The best order of 6 unequal ions in a linear harmonic trap

6 classical particles move on the x axis: 1 of kind A (charge q = 2, trap energy 2x²), 3 of kind B (charge q = 3, trap energy 0.5x²) and 2 of kind C (charge q = 4, trap energy 0.5x²). A pair at distance r adds qq′/r. Find the order in the ground state, and enclose its energy E₀.

Bounds, including the cost of other orders, are rounded outwards (lower ones down, upper ones up), and the closest rival's energy down and its slack up. Percentages come from the printed bounds.

Clusters first. Write each trap energy as kx²/2. The k total 9, so Lagrange's identity bounds the trap energy below by Σ_pairs kk′r²/18, and each pair can be minimized alone.
pair | number | energy | best r | minimum
AB | 3 | (2/9)r² + 6/r | 2.381 | 3.7798
AC | 2 | (2/9)r² + 8/r | 2.621 | 4.5789
BB | 3 | (1/18)r² + 9/r | 4.327 | 3.1201
BC | 6 | (1/18)r² + 12/r | 4.762 | 3.7798
CC | 1 | (1/18)r² + 16/r | 5.241 | 4.5789
So E₀ ≥ 57.11. The sum of a triple's three such pair energies has the minimum (certified as below) BAB 10.700 (×3), BAC 12.145 (×6), CAC 13.737 (×1), BBB 10.444 (×1), BBC 11.768 (×6), CBC 13.208 (×3). Each pair lies in 4 triples, and dividing the total by 4 gives E₀ ≥ 59.84. The 15 clusters of 4, divided by 6, give 65.67. The 6 clusters of 5, divided by 4, give 68.56.

In a fixed order each pair energy is convex in x′ − x, so it lies above its tangent at trial positions, a constant force qq′/r². The particles then decouple. With G the net force on one from the others, minimizing kx²/2 − Gx gives E ≥ E_trial − Σ (kx − G)²/(2k) for that whole order. Take CBABBC at −4.1, −1.9, −0.4, 0.8, 2.4, 4.5. For each later particle, a row gives the distance, the pair energy and the force on that particle.
C₁ | 2.2, 5.455, 2.479 | 3.7, 2.162, 0.584 | 4.9, 2.449, 0.5 | 6.5, 1.846, 0.284 | 8.6, 1.86, 0.216
B₂ | 1.5, 4, 2.667 | 2.7, 3.333, 1.235 | 4.3, 2.093, 0.487 | 6.4, 1.875, 0.293
A₃ | 1.2, 5, 4.167 | 2.8, 2.143, 0.765 | 4.9, 1.633, 0.333
B₄ | 1.6, 5.625, 3.516 | 3.7, 3.243, 0.877
B₅ | 2.1, 5.714, 2.721
particle | G | kx | slack
C₁ | −4.063 | −4.1 | 0.00068
B₂ | −2.203 | −1.9 | 0.046
A₃ | −2.014 | −1.6 | 0.021
B₄ | 1.509 | 0.8 | 0.25
B₅ | 2.331 | 2.4 | 0.0024
C₆ | 4.44 | 4.5 | 0.0018
The rows' pair energies sum to 13.772 + 11.301 + 8.776 + 8.868 + 5.714, and the trap adds 23.855. The minimum for CBABBC is therefore in [71.96, 72.29].

trial for CBABBC | lower | upper | gap/E₀
equal spacing 1.7 from −4.05, matched to the equilibrium | 60 | 74 | 19%
equilibrium rounded to 0.1 | 71.96 | 72.29 | 0.46%
equilibrium rounded to 0.01 | 72.2599 | 72.2614 | 0.0021%
equilibrium rounded to 0.001 | 72.261143 | 72.261181 | 5.3×10⁻⁵%
Measured from the final upper bound, the cluster bounds leave 21%, 17%, 9.1% and 5.1%.

The closest rival, BBBACC, taken at −4.3, −2.5, −0.94, 0.34, 2.03, 4.34, has the unbalanced forces −0.014, −0.006, −0.018, 0.024, 0.017, 0.006, so it can't go below its energy less its slack, 73.723 − 0.001 = 73.722. Certifying all 30 orders (up to reflection) at their equilibria, in interval arithmetic, took 0.06 s. The table has the lowest 14 and the highest two.
rank | order | spacings | E, at least
1 | CBABBC | 2.17, 1.53, 1.26, 1.57, 2.09 | 72.261176
2 | BBBACC | 1.80, 1.56, 1.28, 1.69, 2.31 | 73.72
3 | BCABBC | 2.02, 1.70, 1.27, 1.57, 2.08 | 73.75
4 | BCBABC | 1.93, 1.74, 1.26, 1.53, 2.17 | 73.88
5 | BBABCC | 1.88, 1.53, 1.24, 1.74, 2.22 | 74.16
6 | BBCABC | 1.79, 1.70, 1.40, 1.54, 2.17 | 74.55
7 | BBACBC | 1.88, 1.54, 1.38, 1.71, 2.07 | 74.76
8 | BCABCB | 2.01, 1.71, 1.27, 1.74, 1.93 | 75.39
9 | BBCACB | 1.79, 1.70, 1.41, 1.72, 2.01 | 76.07
10 | BBACCB | 1.88, 1.55, 1.38, 1.89, 1.91 | 76.46
11 | CABBBC | 2.31, 1.10, 1.40, 1.52, 2.04 | 76.71
12 | BCBBAC | 1.88, 1.69, 1.40, 1.09, 2.32 | 78.43
13 | BABBCC | 2.02, 1.08, 1.39, 1.70, 2.17 | 79.00
14 | BBCBAC | 1.74, 1.64, 1.54, 1.09, 2.32 | 79.24
29 | ACCBBB | 1.04, 1.58, 1.50, 1.46, 1.70 | 92.48
30 | ABCCBB | 0.94, 1.40, 1.66, 1.59, 1.70 | 92.58
The first equilibrium's energy is at most 72.261177. So 72.261176 ≤ E₀ ≤ 72.261177, and the ground state is CBABBC. Any inequivalent order costs at least 1.4 more, about 1.9% of E₀.